Proving Temple's hypothesis for ¹A₁′, ³A₂″ and ³E′ in H₆⁴⁺ (triangular prism, R = 3 bohr)

Two electrons move in the continuum around fixed nuclei: a right triangular prism with every edge R has H(1), H(2) and H(3) at its base, and H(4), H(5) and H(6) above them in that order, where R = 3. In atomic units Ĥ = h₁ + h₂ + 1/r₁₂, with h = −∇²/2 − 1/r_H(1) − 1/r_H(2) − 1/r_H(3) − 1/r_H(4) − 1/r_H(5) − 1/r_H(6). Energies omit the nuclear repulsion, 9·1/3 + 6·1/4.243 ≈ 4.414. The point group is D3h, with H(1) at (1.73, 0, −1.50) and the others placed by symmetry. In each of the sectors ¹A₁′ (totally symmetric), ³A₂″ (transforming like z) and ³E′ (transforming like x), the levels are E₀ ≤ E₁ ≤ …, with each multiplet counted once. How much repulsion must a bound on E₁ keep for Temple's inequality to bound E₀?

Bounds are rounded outwards (lower ones and ρ down, upper ones up). Gaps and widths come from the printed numbers, and the gaps are rounded up.

For a normalized ψ of K symmetrized correlated Gaussians, λ = ⟨Ĥ⟩ is an upper bound and r = (Ĥ − λ)ψ is the residual. If λ < ρ ≤ E₁, then (Ĥ − E₀)(Ĥ − ρ) ≥ 0, which gives Temple's E₀ ≥ λ − ‖r‖²/(ρ − λ). Even with half its kinetic energy, h is certified to stay above −3.1. So with T the electrons' kinetic energy and any s > 0, Ĥ + c ≥ (T + s)/2 for c = 6.2 + s/2. Dividing the product by Ĥ + c discounts the residual's short wavelengths, and gives the weighted bound E₀ ≥ λ − μ(ρ + c)/(ρ − λ) for a certified μ ≥ 2⟨r|(T + s)⁻¹|r⟩. Both norms are rounded up far enough to cover the rounding of λ.

The states of h below −0.81 are counted by the eigenvalues above 1 of its Birman–Schwinger kernel. Expanding that in 1224 Sturmians, with a bound on the rest, shows that eigenvalue number 27 is at most 0.983, so there are only 26: 6×a₁′ + 3×a₂″ + 5×e′ + 3×e″ + a₂′. Gaussian orbitals |i⟩ approximate those. Bounds on their residuals prove h ≥ Σ eᵢ|i⟩⟨i| − 0.81(1 − P), where P projects on all 26. These are the main ones used below, with their radius about the centre of charge and their e:

orbital | √⟨r²⟩ | e
1a₁′ | 2.06 | −2.2891
1a₂″ | 2.42 | −2.0190
1e′ | 2.46 | −1.9383
1e″ | 2.70 | −1.7020
2a₁′ | 2.9 | −1.4315
2e′ | 3.0 | −1.3557
3a₁′ | 3.1 | −1.3491
2a₂″ | 4.1 | −1.1210
3e′ | 4.2 | −1.0773
3a₂″ | 3.5 | −1.0641
3e″ | 4.9 | −0.9051

Without repulsion a configuration has its bare energy, the sum of its e. A state with an electron outside P is only known to lie above −2.2891 − 0.81 = −3.0991, a ceiling on every bound from these orbitals. Bazley's projection restores part of the repulsion: by Cauchy–Schwarz, 1/r₁₂ is at least the operator that is (Q r₁₂ Q)⁻¹ on a set Q of configurations and 0 elsewhere, so that replacement lowers every level. A bound is set either by an eigenvalue of the matrix inside Q or by something left outside. Q starts from the lowest two configurations. Each later step adds the lowest one outside if that holds the bound down, and otherwise the one that gains most at that step. The first few give a certificate: with their bare energies D on a diagonal and a rounded matrix M ≥ Q r₁₂ Q, completing squares in D + M⁻¹ − x leaves as many negative ones as there are eigenvalues below x. That is done with the exact M⁻¹ and shown rounded, without terms under 0.0005, and rounding M and x can leave it a little below the table's row for the same configurations. The conclusions use each table's last row, and not these short certificates. Each table also shows how far below λ the two bounds on E₀ fall with that ρ, rounded up.

¹A₁′ has 6·7/2 (a₁′⊗a₁′) + 3·4/2 (a₂″⊗a₂″) + 5·6/2 (e′⊗e′) + 3·4/2 (e″⊗e″) + 1·2/2 (a₂′⊗a₂′) = 49 configurations. With K = 128 (92 s), λ = −4.1700733, ‖r‖² = 0.00987, s = 1, c = 6.7 and μ = 3.42×10⁻⁶.

added to Q | its bare energy | ρ set by | ρ | ρ − λ | Temple gap | weighted gap
nothing |  | (1a₂″)² | −4.038 | 0.1320733 | 0.0748 | 0.0000690
(1a₁′)² | −2.2891 − 2.2891 = −4.5782 | (1a₂″)² | −4.038 | 0.1320733 | 0.0748 | 0.0000690
(1a₂″)² | −2.0190 − 2.0190 = −4.0380 | (1e′)² | −3.877 | 0.2930733 | 0.0337 | 0.0000330
(1e′)² | −1.9383 − 1.9383 = −3.8766 | 1a₁′ 2a₁′ | −3.721 | 0.4490733 | 0.0220 | 0.0000227
1a₁′ 2a₁′ | −2.2891 − 1.4315 = −3.7206 | Q's matrix | −3.705 | 0.4650733 | 0.0213 | 0.0000221
1a₂″ 2a₂″ | −2.0190 − 1.1210 = −3.1400 | Q's matrix | −3.699 | 0.4710733 | 0.0210 | 0.0000218
(1e″)² | −1.7020 − 1.7020 = −3.4040 | Q's matrix | −3.695 | 0.4750733 | 0.0208 | 0.0000217
all 49 |  | Q's matrix | −3.687 | 0.4830733 | 0.0205 | 0.0000214

Dropping the repulsion already gives ρ > λ. For the first three, with x = −3.707:

rows of M | rows of M⁻¹, to four decimals | diagonal of D + M⁻¹ − x
2.71  −0.55  −0.59 | 0.4016  0.0720  0.0825 | −0.4696
−0.55  3.18  −0.10 | 0.0720  0.3277  0.0254 | −0.0033
−0.59  −0.10  2.96 | 0.0825  0.0254  0.3551 | 0.1855

The quadratic form is about −0.470(v₁ − 0.153v₂ − 0.176v₃)² + 0.200(v₃ + 0.190v₂)² + 0.0005v₂². Outside Q nothing is below 1a₁′ 2a₁′ at −3.7206, so E₁ ≥ −3.7206.

³A₂″ has 6·3 (a₁′⊗a₂″) + 5·3 (e′⊗e″) = 33 configurations. With K = 128 (92 s), λ = −4.0027763, ‖r‖² = 0.00731, s = 1, c = 6.7 and μ = 2.36×10⁻⁶.

added to Q | its bare energy | ρ set by | ρ | ρ − λ | Temple gap | weighted gap
nothing |  | 1e′ 1e″ | −3.641 | 0.3617763 | 0.0203 | 0.0000200
1a₁′ 1a₂″ | −2.2891 − 2.0190 = −4.3081 | 1e′ 1e″ | −3.641 | 0.3617763 | 0.0203 | 0.0000200
1e′ 1e″ | −1.9383 − 1.7020 = −3.6403 | 1a₂″ 2a₁′ | −3.451 | 0.5517763 | 0.0133 | 0.0000139
1a₂″ 2a₁′ | −2.0190 − 1.4315 = −3.4505 | 1a₁′ 2a₂″ | −3.411 | 0.5917763 | 0.0124 | 0.0000132
1a₁′ 2a₂″ | −2.2891 − 1.1210 = −3.4101 | 1a₂″ 3a₁′ | −3.369 | 0.6337763 | 0.0116 | 0.0000125
1a₂″ 3a₁′ | −2.0190 − 1.3491 = −3.3681 | Q's matrix | −3.364 | 0.6387763 | 0.0115 | 0.0000124
1e″ 3e′ | −1.7020 − 1.0773 = −2.7793 | Q's matrix | −3.361 | 0.6417763 | 0.0114 | 0.0000123
all 33 |  | Q's matrix | −3.354 | 0.6487763 | 0.0113 | 0.0000122

Dropping the repulsion already gives ρ > λ. For the first three, with x = −3.366:

rows of M | rows of M⁻¹, to four decimals | diagonal of D + M⁻¹ − x
3.52  −0.47  −0.76 | 0.3019  0.0370  0.0594 | −0.6402
−0.47  3.72  0.07 | 0.0370  0.2735  0.0024 | −0.0008
−0.76  0.07  3.82 | 0.0594  0.0024  0.2736 | 0.1891

The quadratic form is about −0.640(v₁ − 0.058v₂ − 0.093v₃)² + 0.195(v₃ + 0.030v₂)² + 0.0011v₂². Outside Q nothing is below 1a₁′ 2a₂″ at −3.4101, so E₁ ≥ −3.4101.

³E′ has 6·5 (a₁′⊗e′) + 3·3 (a₂″⊗e″) + 5·4/2 (e′⊗e′) + 5·1 (e′⊗a₂′) + 3·2/2 (e″⊗e″) = 57 configurations. With K = 128 (83 s), λ = −3.9129946, ‖r‖² = 0.0159, s = 1, c = 6.7 and μ = 1.19×10⁻⁵.

added to Q | its bare energy | ρ set by | ρ | ρ − λ | Temple gap | weighted gap
nothing |  | 1a₂″ 1e″ | −3.721 | 0.1919946 | 0.0829 | 0.0001847
1a₁′ 1e′ | −2.2891 − 1.9383 = −4.2274 | 1a₂″ 1e″ | −3.721 | 0.1919946 | 0.0829 | 0.0001847
1a₂″ 1e″ | −2.0190 − 1.7020 = −3.7210 | 1a₁′ 2e′ | −3.645 | 0.2679946 | 0.0594 | 0.0001357
1a₁′ 2e′ | −2.2891 − 1.3557 = −3.6448 | Q's matrix | −3.449 | 0.4639946 | 0.0343 | 0.0000834
1e″ 2a₂″ | −1.7020 − 1.1210 = −2.8230 | Q's matrix | −3.447 | 0.4659946 | 0.0342 | 0.0000831
1e″ 3a₂″ | −1.7020 − 1.0641 = −2.7661 | Q's matrix | −3.445 | 0.4679946 | 0.0340 | 0.0000828
1a₂″ 3e″ | −2.0190 − 0.9051 = −2.9241 | Q's matrix | −3.444 | 0.4689946 | 0.0340 | 0.0000827
all 57 |  | Q's matrix | −3.439 | 0.4739946 | 0.0336 | 0.0000819

Dropping the repulsion already gives ρ > λ. For the first three, with x = −3.45:

rows of M | rows of M⁻¹, to four decimals | diagonal of D + M⁻¹ − x
3.42  −0.47  −0.01 | 0.2975  0.0370  0.0014 | −0.4799
−0.47  3.78  −0.05 | 0.0370  0.2692  0.0040 | −0.0018
−0.01  −0.05  3.47 | 0.0014  0.0040  0.2882 | 0.0934

The quadratic form is about −0.480(v₁ − 0.077v₂ − 0.003v₃)² + 0.0934(v₃ + 0.044v₂)² + 0.0009v₂². Outside Q nothing is below 1e′ 2a₁′ at −3.3698, so E₁ ≥ −3.45, against the table's −3.449.

Below, E₀ is enclosed by λ and the smallest gap. Separate Ritz calculations bound E₁ from above. The width of E₀'s enclosure is given relative to the ionization energy (the ion's ground energy, from a separate trial function, less this level's upper bound: −2.289 + 4.170 = 1.881 for ¹A₁′, −2.289 + 4.002 = 1.713 for ³A₂″, −2.289 + 3.912 = 1.623 for ³E′).

sector | leading configurations of E₀ → E₁ (uncertified) | E₀ | width | E₁ | E₁ − E₀
¹A₁′ | (1a₁′)² (93%) → (1a₂″)² (84%) | [−4.1700947, −4.1700733] | 0.0011% | [−3.687, −3.671] | [0.483, 0.500]
³A₂″ | 1a₁′ 1a₂″ (98%) → 1e′ 1e″ (96%) | [−4.0027885, −4.0027763] | 0.00071% | [−3.354, −3.341] | [0.648, 0.662]
³E′ | 1a₁′ 1e′ (98%) → 1a₂″ 1e″ (96%) | [−3.9130765, −3.9129946] | 0.0050% | [−3.439, −3.426] | [0.473, 0.488]

The second Ritz value of ψ's Gaussians, −3.665 in ¹A₁′ and −3.339 in ³A₂″, is above E₁ and would be a false ρ. The lowest triplet is ³A₂″, as the same methods give ³E′ ≥ −3.9130765, ³E″ ≥ −3.6746, ³A₂′ ≥ −3.5809 and at least −3.4119 in every other sector.